Temple and Schur bounds for Fe₃ as a triangle

All 3 sites are Fe³⁺ (s = 5/2). H = Σ J Sᵢ·Sⱼ over 3 bonds (model values, cm⁻¹):
J = 11 on 1–2
J = 9 on 1–3
J = 8 on 2–3
Bound E(S), the lowest energy of total spin S, and find the ground state's spin.

Bounds are rounded outwards (lower ones down, upper ones up), and the terms of Schur's sum are rounded up. Errors and differences come from the printed numbers.

With S(…) summing spins, H is H₀ = 11 S₁·S₂ + 8 S(1,2)·S₃ plus V = S₁·S₃. If S(1,2) has spin a, H₀ has Kambe's levels ε = 1.5 a(a+1) + 4 S(S+1) − 131.25. Also S₁·S₃ ≥ −(5/2)×(5/2 + 1) = −8.75.

By Weyl, a sector's nth level is at least its nth ε − 8.75; ρ is this bound for n = 2. Its first Kambe state has ⟨H⟩ = η ≥ E, where each bond of V adds J × projection factors × the dot product of the groups it joins. V's squared elements w to other states follow from 6j symbols, and only nonzero ones are listed. Temple gives E ≥ η − Σw/(ρ − η) if η < ρ. The Schur complement gives E ≥ L if L < ρ and Σ w/(ε − 8.75 − L) ≤ η − L.

S = 3/2, 4 multiplets: a = 1 at ε = −113.25, 2 at −107.25, 3 at −98.25, 4 at −86.25.
  η = −113.25 + 1×(1/2)×(−7/2) = −115, and ρ = −116.
  To a = 2 at −107.25: w = 42/5 = 8.4
  Temple fails, as η ≥ ρ.
  Schur: L = −118.45 works, as 8.4/2.45 ≤ 3.4286 ≤ 3.45.

S = 1/2, 2 multiplets: a = 2 at ε = −119.25, 3 at −110.25.
  η = −119.25 + 1×(1/2)×(−7) = −122.75, and ρ = −119.
  To a = 3 at −110.25: w = 27/16 = 1.6875
  Temple: E ≥ −122.75 − 1.6875/3.75 ≥ −123.20.
  Schur: L = −123.16 works, as 1.6875/4.16 ≤ 0.406 ≤ 0.41.

Diagonalization certifies −116.40900 ≤ E(3/2) ≤ −116.40899. Errors from that upper end, relative to η − E ≈ −115 + 116.40899 = 1.40899, with Schur and Ritz keeping the lowest Kambe states exactly:
  Weyl: ≥ −122 (397%)
  1 state: ≥ −118.45 (145%), ≤ −115 (100%)
  2 states: ≥ −116.450 (2.9%), ≤ −116.327 (5.8%)
  3 states: ≥ −116.40908 (<0.01%), ≤ −116.40831 (0.048%)
With the true second level, about −109.4110, in place of ρ, Temple's formula would give −115 − 8.4/5.589 ≈ −116.503, an error of 6.7%.

For other spins Weyl gives E(5/2) ≥ −105 from a = 0, E(7/2) ≥ −74 from a = 1, E(9/2) ≥ −32 from a = 2, and no less for the rest. So S = 1/2 is lowest, by between −116.409 + 122.75 = 6.341 and −116.40899 + 123.16 = 6.75101 cm⁻¹.